A particle in a polyiamond of nine triangles

▲A ▼B ▲C ··
·· ▲D ▼E ··
▲F ▼G ▲H ▼I

These equilateral triangles of side 1 are joined along their common edges. Bound the lowest eigenvalue λ₁ of the continuum −∇² with hard walls. Where is the particle?

Bounds are rounded outwards (lower ones down, upper ones up), and the tabulated levels μ are rounded down. Gaps come from the printed bounds.

The area is 9√3/4, so Faber–Krahn gives λ₁ ≥ 4.662. Along the three lattice directions, chord lengths ℓ are at most (3, 2, 2) in C and G; (3, 2, 1) in D, E and F; (2, 2, 1) in B and H. Each chord costs at least π²/ℓ², |∇ψ|² is 2/3 of the three squared derivatives' sum, and no triangle, listed or not, has a smaller Σ1/ℓ² than the first, so λ₁ ≥ (2π²/3)(1/9 + 1/4 + 1/4) ≥ 4.020.

Crouzeix–Raviart functions are linear on each triangle and match only at edge midpoints. Their lowest level μ obeys μu = 16u − 4s, where s sums u over the other edges of an edge's two triangles. By Collatz–Wielandt, the largest s/u for any positive u on the 8 inner edges bounds μ from below:

edge | u | s | s/u ≤
AB | 3 | 7 | 2.334
BC | 7 | 3 + 13 = 16 | 2.286
CE | 13 | 7 + 23 = 30 | 2.308
DE | 23 | 13 + 41 = 54 | 2.348
DG | 41 | 23 + 34 + 39 = 96 | 2.342
FG | 34 | 41 + 39 = 80 | 2.353
GH | 39 | 41 + 34 + 17 = 92 | 2.359
HI | 17 | 39 | 2.295

So μ ≥ 16 − 4×92/39 = 256/39, from GH. Liu's bound 1/λ₁ ≤ 1/μ + (0.1893h)² allows for what such functions miss on triangles of side h. With h = 1 it gives λ₁ ≥ 5.314. From above, take a continuous piecewise linear ψ with these values on the lattice with h = 1/2, where dots lie on the wall:

     ·   ·   ·
   ·   1   3   ·
 ·   ·   ·   6   ·
       ·  11   ·
     ·  20   ·   ·   ·
   ·  17  19   8   ·
 ·   ·   ·   ·   ·

With Σψ² = 1281 and Σψψ′ = 1502 over neighbouring pairs, λ₁ ≤ 32(3843 − 1502)/(3843 + 1502) ≤ 14.02. On finer meshes, the same two methods give:

h | edges | μ | lower | upper | gap/upper | time
1/2 | 43 | 9.04 | 8.36 | 14.02 | 40% | 8 ms
1/4 | 194 | 9.99 | 9.77 | 11.58 | 16% | 20 ms
1/8 | 820 | 10.36 | 10.30 | 10.93 | 5.8% | 30 ms
1/16 | 3368 | 10.50 | 10.48 | 10.73 | 2.3% | 0.2 s (also bounding λ₂ to λ₅)

Given λ₂ ≥ 13.3 from the last mesh, Lehmann–Goerisch with 1077 quartic functions narrows this to 10.6025 ≤ λ₁ ≤ 10.6050.

From the largest down, the probabilities in the best trial state, and in brackets those of the Crouzeix–Raviart eigenvector at h = 1 (both uncertified), are G 45.4% (40.7%), D 20.3% (20.4%), H 15.5% (16.8%), E 7.5% (6.3%), F 5.1% (10.8%), C 2.9% (1.8%), I 2.0% (2.6%), B 1.1% (0.5%) and A 0.2% (0.1%).